Is there a complete gap above band 4 of a simple cubic lattice with space group Pa3̄?

An atom in the infinite continuum has H = −∇² + V with

V = −8 cos x cos y cos z + 3 (cos 2x sin 2y sin z + cyclic).

Lengths are in units of a/2π and energies of (2πħ/a)²/2m, for a cube of side a. Reciprocal vectors G = (h, j, l) have integer entries, and |G|² = h² + j² + l². Bound Δ = min E₅(k) − max E₄(k), over the whole Brillouin zone of the primitive cell. “+ cyclic” adds the two images, under x → y → z → x, of all the terms before it in its sum.

Bounds are rounded outwards (lower ones down, upper ones up), and squared distances are rounded up. Percentages and bounds on Δ come from the printed numbers, unless marked “before rounding” or “by slope”.

Term by term V ≥ −(8×1 + 3×3) = −17, and subdividing the cell proves V ≥ v = −8.01. Treated as separate oscillators (uncertified), the wells give Δ ≈ 2.0.

well at (in units of π) | per primitive cell | V | curvatures κ | quanta √(2κ) | lowest level
(0, 0, 0) | 4 | −8.00 | 2.00, 2.00, 20.0 | 2.00, 2.00, 6.32 | −2.84
(0.37, 0.37, 0.37) | 8 | −4.63 | 10.3, 10.3, 17.7 | 4.54, 4.54, 5.95 | 2.89

Symmetry and time reversal leave 1/24 of the zone, a polyhedron with corners Γ = (0, 0, 0), X = (1/2, 0, 0), M = (1/2, 1/2, 0), M′ = (1/2, 0, 1/2) and R = (1/2, 1/2, 1/2), where |k|² ≤ 3/4. Plane waves up to a cutoff give upper bounds. On the rest H(k) ≥ d(G) = (|G| − |k|max)² − 8.01. If every d exceeds −0.2, subtracting Σ V|G⟩⟨G|V/(d + 0.2) over them (Schur) gives a lower matrix, whose levels below −0.2 are lower bounds at every k. Where a coarse search puts the edges, the two matrices give:

G² up to | waves | least d | E₄ at R | E₅ at Γ
3 | 27 | (√4 − 0.866)² − 8.01 ≈ −6.7 | ≤ −1.10, no lower bound | ≤ 1.01, no lower bound
6 | 81 | (√8 − 0.866)² − 8.01 ≈ −4.2 | ≤ −2.10, no lower bound | ≤ −0.01, no lower bound
10 | 147 | (√11 − 0.866)² − 8.01 ≈ −2.0 | ≤ −2.46, no lower bound | ≤ −0.24, no lower bound
16 | 257 | (√17 − 0.866)² − 8.01 ≈ 2.6 | [−2.98, −2.70] | [−0.68, −0.42]
22 | 461 | (√24 − 0.866)² − 8.01 ≈ 8.3 | [−2.810, −2.783] | [−0.485, −0.463]

With 461 waves, the symmetry points and corners show that Δ ≤ −0.46 + 2.79 = 2.33:

k | levels for V = 0 | lower bands, roughly | E₄ | E₅
Γ | 0, 1 (×6) | −2.9, −2.8, −2.8 | [−2.79, −2.77] | [−0.49, −0.46]
X | 1/4 (×2), 5/4 (×8) | −2.8, −2.8, −2.8 | [−2.79, −2.76] | [−0.41, −0.37]
M | 1/2 (×4), 3/2 (×8) | −2.8, −2.8, −2.8 | [−2.81, −2.78] | [−0.41, −0.37]
R | 3/4 (×8) | −2.8, −2.8, −2.8 | [−2.81, −2.78] | [−0.49, −0.44]

In between, use that H(k) − |k|² is affine in k. Cut the domain into eight cells and freeze the four lowest states of each centre. Their top Ritz value is at least E₄ and convex in k, so the corners prove E₄ ≤ −2.67:

corners (worst 6 cells) | top Ritz value there
(1/4, 0, 1/4), X, M′, (1/4, 1/4, 1/4) | −2.75, −2.67, −2.69, −2.72
(1/4, 1/4, 0), X, M, (1/4, 1/4, 1/4) | −2.75, −2.67, −2.69, −2.72
(1/4, 1/4, 1/4), X, M, (1/2, 1/4, 1/4) | −2.72, −2.67, −2.69, −2.75
(1/4, 1/4, 1/4), X, M′, (1/2, 1/4, 1/4) | −2.72, −2.67, −2.69, −2.75
Γ, X, (1/4, 0, 1/4), (1/4, 1/4, 1/4) | −2.67, −2.68, −2.75, −2.72
Γ, X, (1/4, 1/4, 0), (1/4, 1/4, 1/4) | −2.67, −2.68, −2.75, −2.72

For E₅, cut the domain afresh, and in each cell add to the lower matrix a large multiple of the projector on the centre's four lowest states. That has rank four, so the least eigenvalue μ is still at most E₅. For any point c, μ − |k − c|² is concave in k, so its least value at the corners bounds the whole cell. With rounded entries this gives E₅ ≥ −0.58:

corners (worst 6 cells) | μ there | c | squared distance to c | least difference
(1/4, 1/4, 1/4), (1/2, 1/4, 1/4), M, R | −0.48, −0.46, −0.46, −0.55 | (0.46, 0.46, 0.34) | 0.10, 0.06, 0.12, 0.03 | −0.58
(1/4, 1/4, 1/4), (1/2, 1/4, 1/4), M′, R | −0.48, −0.46, −0.46, −0.55 | (0.46, 0.34, 0.46) | 0.10, 0.06, 0.12, 0.03 | −0.58
Γ, X, (1/4, 0, 1/4), (1/4, 1/4, 1/4) | −0.55, −0.45, −0.46, −0.48 | (0.15, 0.04, 0.04) | 0.03, 0.13, 0.06, 0.10 | −0.58
Γ, X, (1/4, 1/4, 0), (1/4, 1/4, 1/4) | −0.55, −0.45, −0.47, −0.48 | (0.15, 0.04, 0.04) | 0.03, 0.13, 0.06, 0.10 | −0.58
(1/4, 0, 1/4), X, M′, (1/4, 1/4, 1/4) | −0.46, −0.46, −0.47, −0.50 | (0.4, 0.1, 0.26) | 0.04, 0.09, 0.08, 0.05 | −0.55
(1/4, 1/4, 0), X, M, (1/4, 1/4, 1/4) | −0.46, −0.46, −0.47, −0.49 | (0.41, 0.26, 0.09) | 0.04, 0.09, 0.08, 0.06 | −0.55

Conversely, E₄ ≥ −2.789 at Γ and E₅ ≤ −0.463 there too, so Δ ≤ 2.326. The slack is the distance to that, as a share of its size. Now bisect the worst cell repeatedly, each half keeping its parent's bound if that is better. Here the corner values and distances aren't rounded. For comparison, the last column uses only that √(E + 8.01) has slope at most 1 in k, with at least as many cells.

cells | max E₄ ≤ | min E₅ ≥ | Δ ≥ | slack | time | Δ ≥, by slope
2 + 2 | −2.54 | −0.84 | 1.70 | 27% | 0.4 s | −2.39
8 + 8 | −2.67 | −0.58 | 2.09 | 10% | 1.8 s | −0.58
40 + 40 | −2.732 | −0.505 | 2.227 | 4.3% | 12 s | 0.45
200 + 40 | −2.760 | −0.505 | 2.255 | 3.1% | 18 s | 1.15

So 2.255 ≤ Δ ≤ 2.326, and the gap is complete. Before rounding, the cutoff's uncertainty in the two levels behind the upper bound makes up 56% of this interval. The cells that could still hold the edges are too spread out to locate them. The oscillator estimate is about 0.86 to 0.89 times the gap.

The same proof at other depths gives:

V scaled by | max E₄ | min E₅ | Δ
0.25 | [0.56, 0.58] | [0.83, 0.85] | [0.25, 0.29]
0.5 | [−0.41, −0.36] | [0.63, 0.67] | [0.99, 1.08]
0.75 | [−1.53, −1.50] | [0.19, 0.22] | [1.69, 1.75]
1 | [−2.789, −2.760] | [−0.505, −0.463] | [2.255, 2.326]